Freezing one spin at a time: a lower bound for oxamide in the Hubbard model

The molecule is C₂H₄N₂O₂, with the SMILES NC(=O)C(N)=O. Its six heavy atoms, numbered in that order, have one π orbital each, and the five bonds are 1–2–3, 4–5, 2–4 and 4–6. The Hamiltonian is H = −t Σ hᵢⱼ + Σ εᵢnᵢ + U Σ nᵢ↑nᵢ↓, where hᵢⱼ = Σσ (c†ᵢσ cⱼσ + h.c.) hops along a bond. Here t = 1 and U = 1, so energies are in units of t. The site energy εᵢ is −2 on nitrogens 1 and 5, −1 on oxygens 3 and 6, and 0 elsewhere.

We bound E₀, the lowest energy of this finite lattice model with eight π electrons, from below using only 6×6 matrices.

Bounds are rounded outwards (lower ones down, upper ones up), unless marked “about”. Gaps and percentages come from the printed numbers.

The Hückel levels are −2.802, −2.377, −1.445, −1.274, 0.247 and 1.651, so eight free electrons close a shell below a gap of 1.521. Minimizing the one-body part and the interaction separately gives about −13.796. From above, the best determinant found gives −12.7954 and a numerical eigenvector of spin 0 over 225 determinants gives E₀ ≤ −12.8540, a correlation energy of 0.0586.

Every multiplet has a state with four electrons of each spin. Write H = H↑ + H↓, where H↑ has the up spins' one-body terms and half of the interaction. The down electrons don't move in H↑ (a Falicov–Kimball model), so its minimum is found by freezing them on four atoms, raising those by 0.5, and filling the lowest four levels. H↓ has the same minimum. There are 15 patterns, in 9 symmetry classes, and all were bounded in interval arithmetic in <0.01 s. A bond is cut if just one of its ends holds a frozen electron.

frozen on | equivalent patterns | bonds cut | moving electrons there | energy ≥
{2, 3, 4, 6} | 1 | 2 | 2.12 | −6.8257
{2, 3, 4, 5} | 2 | 2 | 2.22 | −6.7652
{1, 2, 3, 4} | 2 | 2 | 2.24 | −6.7594
{1, 2, 4, 5} | 1 | 2 | 2.33 | −6.7011
{1, 3, 4, 6} | 2 | 4 | 2.67 | −6.5397
{1, 2, 3, 6} | 2 | 2 | 2.68 | −6.5358
{1, 3, 4, 5} | 2 | 4 | 2.76 | −6.4795
{1, 2, 3, 5} | 2 | 2 | 2.86 | −6.4526
{1, 3, 5, 6} | 1 | 4 | 3.22 | −6.2517

With {2, 3, 4, 6} frozen, the filled levels are −2.611, −2.307, −1.091 and −0.816, and the next is 0.702. No pattern cuts fewer than its two bonds. Before rounding, the filled levels add up to the table's first energy, so E₀ ≥ 2×(−6.8257) = −13.6514. That closes 15% of the distance from −13.796 to the upper bound and leaves 1361% of the correlation energy.

Nothing yet makes the frozen and the moving electrons share one density, as the two spins do at Sᶻ = 0 in any multiplet. Adding Σ wᵢ(nᵢ↑ − nᵢ↓) to H↑ and subtracting it from H↓ leaves H unchanged, and keeps the halves mirror images. A moving electron now pays wᵢ and a frozen one −wᵢ. The table gives mean densities per spin and atom for the pattern above, each rounded on its own, and tuned values of w, with w₁ = 0.

equivalent atoms | frozen | moving | trial state | w
1, 5 | 0 | 0.94 | 0.90 | 0
2, 4 | 1 | 0.31 | 0.38 | −0.27
3, 6 | 1 | 0.75 | 0.72 | −0.07

lowest patterns now | bonds cut | filled levels' sum ≥ | Σw over the pattern | energy ≥
{1, 3, 4, 5} | 4 | −6.7725 | −0.34 | −6.4325
{2, 3, 4, 5} | 2 | −7.0392 | −0.61 | −6.4292
{1, 2, 4, 5} | 2 | −6.9686 | −0.54 | −6.4286
{1, 3, 4, 6} | 4 | −6.8378 | −0.41 | −6.4278
{1, 3, 5, 6} | 4 | −6.5677 | −0.14 | −6.4277
{2, 3, 4, 6} | 2 | −7.1051 | −0.68 | −6.4251

So E₀ ≥ 2×(−6.4325) = −12.8650, and the gap shrinks by 99%, to 19% of the correlation energy. For other electron numbers N the same steps give:

U | N | a lowest pattern at w = 0 | bonds cut | E₀ ≥ | with tuned w | E₀ ≤ (determinant)
1 | 6 | {2, 3, 4} | 3 | −12.580 | −11.774 | −11.616
1 | 10 | {1, 2, 3, 4, 6} | 1 | −11.276 | −11.011 | −10.966